Symmetry sectors of spinless fermions on a graph of five sites and seven bonds

The bonds ⟨ij⟩ are 1–2, 1–3, 1–4, 2–3, 2–4, 3–4, 4–5. N fermions have H = Σ [V nᵢnⱼ − t(cᵢ†cⱼ + cⱼ†cᵢ)]. Enclose the lowest eigenvalue E₀, and find its symmetry, for
  (a) N = 3; t = −1 on 4–5 and 1 elsewhere; V = −1 on 4–5, 4 on 1–2, 1–3, 2–3 and −2 elsewhere
  (b) N = 3; t = −1; V = −2
  (c) N = 3; t = −1; V = −4
  (d) N = 3; t = −1; V = 3

Bounds are rounded outwards (lower ones down, upper ones up).

(a) Label each site by its occupation, and order the creation operators by site. A symmetry relabels them, and reordering gives a sign. Split the 10 states by their sign under the site swap (1 2). In a sector, the amplitudes of a few configurations fix the rest, and each row below gives Hψ at one of them.

Sector (+), on 10110, 10101, 10011, 00111: [[−1, 1, 0, 0], [1, 3, −1, 1], [0, −1, −4, −1], [0, 2, −2, −3]]. Its characteristic polynomial is x⁴ + 5x³ − 11x² − 66x − 55 = (x + 5)(x³ − 11x − 11). At x = −3 − u, x³ − 11x − 11 is −(u³ + 9u² + 16u + 5), which has no zero for u ≥ 0. The lowest root is −5.

Sector (−), on 11100, 11010, 11001, 10110, 10101, 10011: [[12, −1, 0, 2, 0, 0], [−1, 0, 1, −2, 0, 0], [0, 1, 4, 0, −2, −2], [1, −1, 0, 1, 1, 0], [0, 0, −1, 1, 5, −1], [0, 0, −1, 0, −1, −2]]. Each diagonal entry, less the sizes of the rest of its row, gives the start of a Gershgorin disc: 9, −4, −1, −2, 2, −4. So no level is below −4.

So E₀ = −5, in sector (+). Every level of the other sector is at least 1.00 higher.

(b) Split the 10 states by their sign under the site swap (1 2).

Sector (+), on 10110, 10101, 10011, 00111: [[−5, 1, 0, 0], [1, −1, 1, −1], [0, 1, −3, 1], [0, −2, 2, −4]]. Gershgorin's discs start at −6, −4, −5, −8. So no level is below −8.

Sector (−), on 11100, 11010, 11001, 10110, 10101, 10011: [[−6, 1, 0, −2, 0, 0], [1, −6, 1, 2, 0, 0], [0, 1, −2, 0, 2, 2], [−1, 1, 0, −7, 1, 0], [0, 0, 1, 1, −3, 1], [0, 0, 1, 0, 1, −5]]. Its polynomial is x⁶ + 29x⁵ + 329x⁴ + 1837x³ + 5104x² + 5894x + 870 = (x + 5)(x² + 6x + 1)(x³ + 18x² + 100x + 174). At x = −9.15 − u, x³ + 18x² + 100x + 174 is −(u³ + 9.45u² + 21.7675u + 0.0558…), and at x = −9.14 it has the other sign, about 0.16. The factor x² + 6x + 1 first vanishes at −3 − 2√2 ≈ −5.83 and x + 5 vanishes at −5. So the lowest root lies between −9.15 and −9.14.

So −9.15 ≤ E₀ ≤ −9.14, in sector (−). Every level of the other sector is at least 1.14 higher. A bound from the fully symmetric sector alone would have been false.

(c) Split the 10 states by their sign under the site swap (1 2).

Sector (+), on 10110, 10101, 10011, 00111: [[−11, 1, 0, 0], [1, −3, 1, −1], [0, 1, −7, 1], [0, −2, 2, −8]]. Gershgorin's discs start at −12, −6, −9, −12. So no level is below −12.

Sector (−), on 11100, 11010, 11001, 10110, 10101, 10011: [[−12, 1, 0, −2, 0, 0], [1, −12, 1, 2, 0, 0], [0, 1, −4, 0, 2, 2], [−1, 1, 0, −13, 1, 0], [0, 0, 1, 1, −5, 1], [0, 0, 1, 0, 1, −9]]. Its polynomial is x⁶ + 55x⁵ + 1211x⁴ + 13553x³ + 80254x² + 233190x + 249390 = (x³ + 23x² + 155x + 255)(x³ + 32x² + 320x + 978). At x = −15.09 − u, x³ + 32x² + 320x + 978 is −(u³ + 13.27u² + 37.3643u + 0.256…), and at x = −15.08 it is about 0.12. At x = −12 − u, x³ + 23x² + 155x + 255 is −(u³ + 13u² + 35u + 21). So the lowest root lies between −15.09 and −15.08.

So −15.09 ≤ E₀ ≤ −15.08, in sector (−). Every level of the other sector is at least 3.08 higher. A bound from the fully symmetric sector alone would have been false.

(d) Split the 10 states by their sign under the site swap (1 2).

Sector (+), on 10110, 10101, 10011, 00111: [[10, 1, 0, 0], [1, 4, 1, −1], [0, 1, 7, 1], [0, −2, 2, 6]]. Gershgorin's discs start at 9, 1, 5, 2. So no level is below 1.

Sector (−), on 11100, 11010, 11001, 10110, 10101, 10011: [[9, 1, 0, −2, 0, 0], [1, 9, 1, 2, 0, 0], [0, 1, 3, 0, 2, 2], [−1, 1, 0, 8, 1, 0], [0, 0, 1, 1, 2, 1], [0, 0, 1, 0, 1, 5]]. Its polynomial is x⁶ − 36x⁵ + 504x⁴ − 3443x³ + 11724x² − 17781x + 8415 = (x³ − 19x² + 106x − 165)(x³ − 17x² + 75x − 51). At x = 0.82 − u, x³ − 17x² + 75x − 51 is −(u³ + 14.54u² + 49.1372u + 0.379…), and at x = 0.83 it is about 0.11. At x = 2 − u, x³ − 19x² + 106x − 165 is −(u³ + 13u² + 42u + 21). So the lowest root lies between 0.82 and 0.83.

So 0.82 ≤ E₀ ≤ 0.83, in sector (−). Every level of the other sector is at least 0.17 higher. A bound from the fully symmetric sector alone would have been false.